Weighted clusters for the spin-1/2 Heisenberg model in a field on a bond-depleted ruby lattice, J = (0.3, 1), h = 0.6

Spins 1/2 sit on an infinite ruby lattice with 1/4 of its bonds removed. Its 2D cell has six sites (A1 to A3, B1 to B3), and B1(1,−1) is B1 shifted by (1,−1) cells. Each cell's nine bonds form two symmetry classes:
class 1, J₁ = 0.3: A1–A2, A1–A3, A2–A3 (making triangles)
class 2, J₂ = 1: A1–B1, A1–B2, A2–B1(1,−1), A2–B3, A3–B2(1,0), A3–B3(0,1) (making hexagons)
H = Σ J Sᵢ·Sⱼ − h Σ Sᶻᵢ counts each bond once, with h = 0.6 and ħ = 1. Bound the ground-state energy per site, e.

Bounds are rounded outwards (lower ones down, upper ones up), and the levels in the term-by-term sum down. Gaps and percentages come from the printed numbers.

Let c₁, c₂ be the means of ⟨S·S⟩ over each class and m(A), m(B) those of ⟨Sᶻ⟩ over each letter's sites. Then e = 0.15 c₁ + c₂ − 0.3 m(A) − 0.3 m(B). Let each bond take the field (3/13)|J| from an A site and 0.3 |J| from a B site. One bond splits by its total Sᶻ, with levels −0.225, 0.075, 3/520, 15/104 in class 1; −0.25 ± √(0.5² + (9/260)²), −1/65, 67/130 in class 2. Term by term, e ≥ −(1/2) × 0.225 − 0.7512 = −0.8637.

Any state bounds e from above. These repeat a unit along the given cell vectors, perhaps with commuting or disjoint gates on top, so that interval arithmetic can evaluate them on the infinite lattice.
optimized unit | repeated by | e ≤
18 unentangled spins | (1,1) (1,−2) | −0.3116
18 spins with 27 commuting gates exp(−iθSᶻSᶻ), one a bond, in local axes | (1,1) (1,−2) | −0.4375
one 12-site and one 6-site cluster | (1,1) (1,−2) | −0.4680
one 12-site and one 6-site cluster joined by three 4-site gates | (1,1) (1,−2) | −0.4694

For Anderson's cluster bound, spread one cell's total couplings, 0.9 for c₁, 6 for c₂, −1.8 for m(A) and −1.8 for m(B), over the matching terms in a cluster, to make an operator W. Averaged over its symmetry copies, ⟨W⟩ = 6e in the ground state, so e ≥ λ/6 for its lowest eigenvalue λ. The weights can be tuned, and other terms added with weights that cancel over equivalent places, since neither changes that average. These are six of 50 clusters tried with tuned weights, each the best trade-off of bound and simplicity in its size range, except V, picked as a weaker contrast:
I, a class-2 bond with three of its four neighbours: A1, B1, A3, A2(−1,1), B2
II, A1 with its four neighbours and two further sites: A1, A2, A3, B1, B2, A3(−1,0), A2(−1,1)
III, a class-2 hexagon with three of its six neighbours: A1, B1, A2(−1,1), B3(−1,1), A3(−1,0), B2, A1(−1,1), A3(−1,1), A2(−1,0)
IV, a class-2 hexagon with its six neighbours: A1, B1, A2(−1,1), B3(−1,1), A3(−1,0), B2, A2, A3, A1(−1,0), A2(−1,0), A1(−1,1), A3(−1,1)
V, a 9-site ring with three of its nine neighbours: A1, A2, B3, A3(0,−1), A1(0,−1), B1(0,−1), A2(−1,0), A3(−1,0), B2, A3, A1(−1,0), A2(0,−1)
VI, B1 with its two neighbours and eleven further sites: B1, A1, A2(−1,1), B2, B3(−1,1), A3(−1,0), A3, A3(−1,1), A2, A1(−1,1), B2(0,1), B3(0,1), A1(−1,0), A2(−1,0)

The table has certified lower bounds on e, with the number of free weights in brackets. The gap is from a row's best bound to the best trial state's energy, relative to that energy's magnitude, 0.4694.
cluster | sites | bonds by class | equal weights | tuned weights | added pair terms | added three-site terms | gap | seconds
I | 5 | 1+3 | −0.6194 | −0.5312 (5) | −0.5293 (9) | −0.5285 (11) | 13% | 0.1
II | 7 | 3+4 | −0.5636 | −0.5064 (4) | −0.5013 (10) | −0.4882 (17) | 4.0% | 0.5
III | 9 | 4+6 | −0.5751 | −0.4844 (15) | −0.4827 (63) | not run | 2.8% | 1
IV | 12 | 9+6 | −0.6076 | −0.4804 (2) | −0.4792 (4) | −0.4792 (5) | 2.1% | 2
V | 12 | 9+6 | −0.5739 | −0.5487 (2) | −0.5487 (4) | −0.5486 (5) | 17% | 2
VI | 14 | 9+8 | −0.6231 | −0.4801 (13) | −0.4784 (69) | not run | 1.9% | 64
On VI, tuned weights close 93% of the gap from −0.6231 and added pair terms 1.1%. The 9 sites of III beat the 12 of V by 0.0659.

Number the sites of IV from 1 to 12. Each row's terms share its weight evenly.
for | terms | equal weight | mean in a ground state of that W | tuned weight
c₁ | 1–7, 1–8, 3–11, 3–12, 5–9, 5–10 | 0.6 | −0.203 | 0.794
c₁ | 7–8, 9–10, 11–12 | 0.3 | 0.250 | 0.106
c₂ | 1–2, 1–6, 2–3, 3–4, 4–5, 5–6 | 6 | −0.434 | 6
m(A) | 1, 3, 5 | −0.6 | −0.326 | −1.786
m(A) | 7, 8, 9, 10, 11, 12 | −1.2 | 0.498 | −0.014
m(B) | 2, 4, 6 | −1.8 | 0.330 | −1.8
Equal weights let m(A) be −0.326 on site 1 but 0.498 on the equivalent site 7. Tuning gives these two terms the weights −0.60 and −0.0023, and both means become 0.011 in a mixture of the tuned W's lowest states. For total Sᶻ = −2, −1, 0, 1, 2, W's lowest levels are −2.8578, −2.8749, −2.8823, −2.8819, −2.8759, and no other sector goes below the least of them. With these rounded weights, interval Cholesky factorization proves W ≥ −2.8824, so e ≥ −0.4804.

That optimum still tells apart operators that the lattice makes equivalent. Added terms equalize the set below, the best of up to four tried, using one of the two further free weights.
added terms | mean beforehand | weight
Sᶻ₁Sᶻ₇, Sᶻ₁Sᶻ₈, Sᶻ₃Sᶻ₁₂, Sᶻ₅Sᶻ₉, Sᶻ₅Sᶻ₁₀, Sᶻ₃Sᶻ₁₁ | −0.014 | 0.094
Sᶻ₇Sᶻ₈, Sᶻ₉Sᶻ₁₀, Sᶻ₁₁Sᶻ₁₂ | −0.113 | −0.094
The six earlier weights are now 0.772, 0.128, 6, −1.796, −0.004, −1.8. With this rounding, W ≥ −2.8753, so e ≥ −0.4793, a gain of 0.0011. The table's −0.4792 comes from a separate certificate, with all four free weights tuned to seven decimals.

The best lower bound is the table's entry for VI with added pair terms, whose certificate isn't printed. So −0.4784 ≤ e ≤ −0.4694, which is 0.1578 to 0.1668 below the unentangled state's −0.3116. Diagonalizing 12 sites with periods (1,0) (1,−2) gives an uncertified −0.4674, which the upper bound rules out for the infinite lattice.
uncertified mean | optimum of cluster VI | best trial state | difference × coefficient in e
c₁ | −0.1165 | −0.0489 | 0.0101
c₂ | −0.4362 | −0.4431 | −0.0069
m(A) | 0.0086 | 0.0136 | −0.0015
m(B) | 0.0735 | 0.0498 | 0.0071
The last column adds up to 0.0088, which differs from cluster VI's gap of 0.0090 owing to rounding.

Retuning cluster IV, without added terms, at other values of h gives these bounds, beside its uncertified means:
h | e ≥ | c₁ | c₂ | m(A) | m(B)
0 | −0.4734 | −0.08 | −0.46 | 0.00 | 0.00
0.2 | −0.4739 | −0.08 | −0.46 | 0.001 | 0.01
0.4 | −0.4756 | −0.10 | −0.46 | 0.002 | 0.03
0.8 | −0.4977 | −0.13 | −0.37 | 0.09 | 0.17
1 | −0.5264 | −0.11 | −0.36 | 0.12 | 0.19
1.4 | −0.5923 | −0.09 | −0.33 | 0.14 | 0.21
Used as a trial state at another h, the original ground state has energy e + (−0.5 m(A) − 0.5 m(B))(h − 0.6), which can't be below that row's bound. Since e ≤ −0.4694, h = 0.8 gives 0.5 m(A) + 0.5 m(B) ≤ (−0.4977 + 0.4694)/(−0.2) ≤ 0.142 and h = 0 gives 0.5 m(A) + 0.5 m(B) ≥ (−0.4734 + 0.4694)/0.6 ≥ −0.007.